Lattice gas on the trellis lattice, with V₁, V₂, V₂′ and V₄

The infinite trellis lattice has sites (0,0), (0,1), repeated with periods (2,0) and (1,2), with metric R² = x² + 3y². Each site has an occupation n = 0 or 1, and H = Σ V nᵢnⱼ, counting each pair once, with couplings labelled by symmetry class.

class | R² | example | pairs per site
1 | 3 | (0,0) to (0,1) | 1/2
2 | 4 | (1,−1) to (0,0) | 1
2′ | 4 | (0,0) to (2,0) | 1
4 | 12 | (3,−1) to (0,0) | 1

Bound the least energy per site E₀ at each density θ from 0 to 1/2, for (V₁, V₂, V₂′, V₄) = (−4, 2, 1, −1), (12, 3, 6, 11), (8, 2, 7, 5) and (−5, 2, 2, 2).

With spatial averages θ = ⟨n⟩ and P = ⟨nᵢnⱼ⟩, the energy per site is E = (1/2)V₁P₁ + V₂P₂ + V₂′P₂′ + V₄P₄. An inequality that holds in every state of a small cluster can be averaged over all the cluster's symmetry images. That makes it a linear constraint on these moments in any configuration, periodic or not. Below, a, b, c, … are the values on a cluster's sites, in order, and brackets give the classes of their pairs. Coexisting domains of two structures attain the chord between their points (θ, E). Kanamori's method proves a chord to be E₀ by writing E minus the chord as a sum of nonnegative terms.

For (−4, 2, 1, −1), E = −2P₁ + 2P₂ + P₂′ − P₄. A search of periodic cells suggests these structures, with moments (θ, P₁, P₂, P₂′, P₄):
I: the empty lattice; (0, 0, 0, 0, 0); E = 0
II: particles only where x ≡ 0 mod 3 (6-site cell); (1/3, 1/3, 0, 0, 1/3); E = −1
III: vacancies only where x ≡ 0 mod 3 (6-site cell); (2/3, 2/3, 1/3, 1/3, 2/3); E = −1

On the pair a (0,0), b (0,1) [in class 1], L₁ = ⟨b(1−a)⟩ = θ − P₁ ≥ 0.
On (3,−1), (0,0) [in class 4], L₂ = ⟨a(1−b)⟩ = θ − P₄ ≥ 0.
Chord I–II is exact, as E + 3θ = 2L₁ + L₂ + 2P₂ + P₂′ ≥ 0.
On the equilateral triangle a (1,−1), b (0,0), c (2,0) [ab, ac in class 2; bc in 2′], the integer N = a+b+c has ⟨N⟩ = 3θ and ⟨N²⟩ = 3θ + 4P₂ + 2P₂′, so (N−1)(N−2) ≥ 0 gives L₃ = 1 − 3θ + 2P₂ + P₂′ ≥ 0.
Chord II–III is exact, as E + 1 = 2L₁ + L₂ + L₃ ≥ 0.

So at chemical potential μ the ground state has θ = 1/3 for −3 < μ < 0. A linear program at fixed θ also bounds E₀, starting from the range that the one-site moment leaves each term alone (Fréchet's inequalities). At the θ of II these already give E₀ ≥ −1, which it attains. The L add nothing there.

For (12, 3, 6, 11), E = 6P₁ + 3P₂ + 6P₂′ + 11P₄. The candidates are:
I: θ = 0, E = 0
IV: particles only where 2x − y ≡ 3 mod 8 (4-site cell); (1/4, 0, 0, 0, 0); E = 0
V: particles only where 4x + y ≡ 0, 3, 4, 9 mod 10 (10-site cell); (2/5, 0, 1/5, 0, 0); E = 3/5
VI: particles only where 2x + 3y ≡ 0, 1, 5 mod 6 (6-site cell); (1/2, 0, 1/3, 1/6, 0); E = 2

Chord I–IV is exact, as E = 6P₁ + 3P₂ + 6P₂′ + 11P₄ ≥ 0.
On the rhombus a (−1,−1), b (1,−1), c (0,0), d (2,0) [ac, bc, bd in 2; ab, cd in 2′; ad in 4], N = a+b+c+d has ⟨N⟩ = 4θ and ⟨N²⟩ = 4θ + 6P₂ + 4P₂′ + 2P₄, so (N−1)(N−2) ≥ 0 gives L₄ = 1 − 4θ + 3P₂ + 2P₂′ + P₄ ≥ 0.
Chord IV–V is exact, as E − (4θ − 1) = L₄ + 6P₁ + 4P₂′ + 10P₄ ≥ 0.
On the sites of L₃, (b+c−a)(b+c−a−1) ≥ 0 gives L₅ = θ − 2P₂ + P₂′ ≥ 0.
On (1,−1), (−2,0), (0,0) [ac in 2; bc in 2′; ab in 4], (a+b+c−1)(a+b+c−2) ≥ 0 gives L₆ = 1 − 3θ + P₂ + P₂′ + P₄ ≥ 0.
Chord V–VI is exact, as E − (14θ − 5) = L₅ + 5L₆ + 6P₁ + 6P₄ ≥ 0.
So θ = 1/4 for 0 < μ < 4 and θ = 2/5 for 4 < μ < 14. At θ = 1/2 the linear program's bound, with Fréchet's inequalities always kept, drops from 2 to 3/2 without L₅ and 9/7 without L₆. No other single L matters there.

For (8, 2, 7, 5), E = 4P₁ + 2P₂ + 7P₂′ + 5P₄. The candidates are:
I: θ = 0, E = 0
IV: θ = 1/4, E = 0
V: θ = 2/5, E = 2/5
VII: particles only where 2x − y ≡ 0, 3 mod 8 (4-site cell); (1/2, 0, 1/4, 0, 1/4); E = 7/4

Chord I–IV is exact, as E = 4P₁ + 2P₂ + 7P₂′ + 5P₄ ≥ 0.
Chord IV–V is exact, as E − ((8/3)θ − 2/3) = (2/3)L₄ + 4P₁ + (17/3)P₂′ + (13/3)P₄ ≥ 0.
Chord V–VII is exact, as E − ((27/2)θ − 5) = (3/2)L₅ + 5L₆ + 4P₁ + (1/2)P₂′ ≥ 0.
So θ = 1/4 for 0 < μ < 8/3 and θ = 2/5 for 8/3 < μ < 27/2. At θ = 1/2 the linear program's bound drops from 7/4 to 1 without L₅ and 15/14 without L₆. No other single L matters there.

For (−5, 2, 2, 2), E = −(5/2)P₁ + 2P₂ + 2P₂′ + 2P₄. The candidates are:
I: θ = 0, E = 0
VIII: particles only at (0,0), (0,1), with periods (4,0), (2,4) (8-site cell); (1/4, 1/4, 0, 0, 0); E = −5/8
IX: particles only where x ≡ 0, 1 mod 5 (10-site cell); (2/5, 2/5, 1/5, 0, 0); E = −3/5
X: particles only where 2x − y ≡ 0, 7 mod 8 (4-site cell); (1/2, 1/2, 1/4, 0, 1/4); E = −1/4

Chord I–VIII is exact, as E + (5/2)θ = (5/2)L₁ + 2P₂ + 2P₂′ + 2P₄ ≥ 0.
Chord VIII–IX is exact, as E − ((1/6)θ − 2/3) = (5/2)L₁ + (2/3)L₄ + (2/3)P₂′ + (4/3)P₄ ≥ 0.
Chord IX–X is exact, as E − ((7/2)θ − 2) = (5/2)L₁ + 2L₆ ≥ 0.
So θ = 1/4 for −5/2 < μ < 1/6 and θ = 2/5 for 1/6 < μ < 7/2.

The searches whose results were kept took under 0.01 s, with candidate clusters and inequalities already listed.